A moment hierarchy for spins 1 on an 11-site fragment of the body-centred cubic lattice

All 11 sites have spin s = 1. H = Σ J Sᵢ·Sⱼ over 16 bonds:
J = 1 on 1–3, 1–4, 1–5, 2–4, 2–5, 3–6, 3–7, 4–7, 5–7, 6–8, 6–9, 7–8, 7–9, 7–10, 8–11, 9–11
It has 177,147 states and 8 site symmetries. Enclose its ground-state energy E₀.

Bounds are rounded outwards (lower ones down, upper ones up). Gaps and percentages come from the printed bounds.

Luttinger–Tisza. As a matrix, J + diag(μ) ⪰ 0 for μ = 3 on {1,3,4,5,6,8,9}, 2 on {2,11}, 6 on {7} and 1 on {10}. Then H + ½Σ μSᵢ² is a sum of squares, and E₀ ≥ −½Σ μ s(s+1) = −½(7×3×2 + 2×2×2 + 6×2 + 1×2) ≥ −32.000. With s² instead, unentangled states have ⟨H⟩ ≥ −16.000.

Or split H into solvable pieces and their symmetry images, and add up the minima. S(A) sums the spins on the sites A:
  S₇·S(3,4,5,8,9,10) ≥ −1×(6 + 1) = −7
  S₁·S(3,4,5) ≥ −1×(3 + 1) = −4; likewise S₆·S(3,8,9)
  S₂·S(4,5) ≥ −1×(2 + 1) = −3; likewise S₁₁·S(8,9)
So E₀ ≥ −7 − 2×4 − 2×3 = −21. Luttinger–Tisza's optimum would make S₇·S(3,4,5,8,9,10) ≈ −12.0, below its minimum.

From above, couple spins of sizes a and b to c (a ⊗ b → c), step by step. In a coupled state Sᵢ acts as gᵢS(A) (projection theorem), with g = 1 at first. Joining A to B adds the energy K times the product S(A)·S(B), where K = Σ J gᵢgⱼ over the bonds between them:
  Align S(1,2,7) to 3: g = 1/3.
  Align S(4,5) to 2: g = 1/2.
  Align S(8,9,10) to 3: g = 1/3.
  S(8,9,10) with S₁₁, 3 ⊗ 1 → 2: product (6 − 12 − 2)/2 = −4, K = 2×1×(1/3) = 2/3, energy −8/3; g scales by (12 − 4)/6 = 4/3 and −1/3.
  S₃ with S(8,9,10,11), 1 ⊗ 2 → 3: product (12 − 2 − 6)/2 = 2, K = 0, energy 0; g scales by (2 + 2)/12 = 1/3 and 2/3.
  S(3,8,9,10,11) with S₆, 3 ⊗ 1 → 2: product (6 − 12 − 2)/2 = −4, K = 1×(1/3) + 2×1×(8/27) = 25/27, energy −100/27; g scales by (12 − 4)/6 = 4/3 and −1/3.
  S(3,6,8,9,10,11) with S(4,5), 2 ⊗ 2 → 4: product (20 − 6 − 6)/2 = 4, K = 0, energy 0; g scales by 1/2 and 1/2.
  S(1,2,7) with S(3,4,5,6,8,9,10,11), 3 ⊗ 4 → 1: product (2 − 12 − 20)/2 = −15, K = 2×1×(2/9)×(1/3) + 6×1×(1/4)×(1/3) + 3×1×(16/81)×(1/3) = 137/162, energy −685/54.
So E₀ ≤ −8/3 − 100/27 − 685/54 = −343/18, with S = 1.

Matrix-product states of spin 1 keeping 10, 30 and 69 multiplets (0.7 s) certify E₀ ≤ −19.975, −19.9833 and −19.9833. From below, minimize ⟨H⟩ over moments that obey ⟨O†O⟩ ≥ 0 for O in a growing span of operators, and two commutator conditions that any ground state meets. Quadratics are Sᵢ·Sⱼ, Sᵢ×Sⱼ and the symmetric traceless tensors SᵢᵃSⱼᵇ (also with i = j). Gaps are relative to the best trial energy, −19.9833:
  the identity and the 11 spins, which is Luttinger–Tisza with the best μ (22 moments, <0.1 s): E₀ ≥ −32.000, gap 60%
  + quadratics on the 16 bonds (144 moments, <0.1 s): E₀ ≥ −20.503, gap 2.6%
  + quadratics on 38 pairs within distance 2 (362 moments, 0.2 s): E₀ ≥ −20.109, gap 0.63%
  + quadratics on all 55 pairs (448 moments, 0.4 s): E₀ ≥ −20.064, gap 0.40%
  + ⟨[H, Sᵢ·Sⱼ×Sₖ]⟩ = 0 (448 moments, 0.4 s): E₀ ≥ −20.053, gap 0.35%
  + ⟨[O†, [H, O]]⟩ ≥ 0 (448 moments, 1 s): E₀ ≥ −20.043, gap 0.30%
  + Sᵢ(Sⱼ·Sₖ) and Sᵢ·Sⱼ×Sₖ on connected sites (1515 moments, 4 s): E₀ ≥ −19.9901, gap 0.034%
So −1.81729 ≤ E₀/11 ≤ −1.81666. Entanglement gains at least −16 + 19.9833 = 3.9833, and the enclosure's width, 0.0068, is 0.17% of that.

The quadratics gain 11.936 in reaching −20.064. That bound falls to −20.897 (7% of the gain lost) without Sᵢ·Sⱼ, falls to −24.226 (35% of the gain lost) without Sᵢ×Sⱼ and barely changes without the tensors.

Uncertified mean ⟨Sᵢ·Sⱼ⟩ in the last relaxation (trial state in brackets), for 24 of the 55 pairs:
  distance 1: −1.270 (−1.269) on 2 pairs like 1–3, −1.288 (−1.288) on 4 pairs like 1–4, −1.417 (−1.416) on 4 pairs like 2–4, −1.143 (−1.142) on 3–7, −1.077 (−1.077) on 4 pairs like 4–7, −1.176 (−1.178) on 7–10
  distance 2: 0.965 (0.966) on 2 pairs like 1–2
  distance 3: −0.789 (−0.791) on 4 pairs like 1–8
  distance 4: 0.734 (0.736) on 2 pairs like 1–11
The pieces' gap of 5.1% arises as the trial state's unrounded correlations give S₇·S(3,4,5,8,9,10) ≈ −6.63 against −7, S₁·S(3,4,5) ≈ −3.85 against −4 and S₂·S(4,5) ≈ −2.83 against −3.

With ⟨H⟩ at most the trial energy, quadratics and commutators certify that in any ground state ⟨Sᵢ·Sⱼ⟩, averaged over the 4 pairs like 4–7, is in [−1.102, −1.045], below the unentangled limit −1. Likewise 1.8 ≤ S(S+1) ≤ 2.5, so the total spin is 1. As no loop is frustrated, Lieb–Mattis agrees.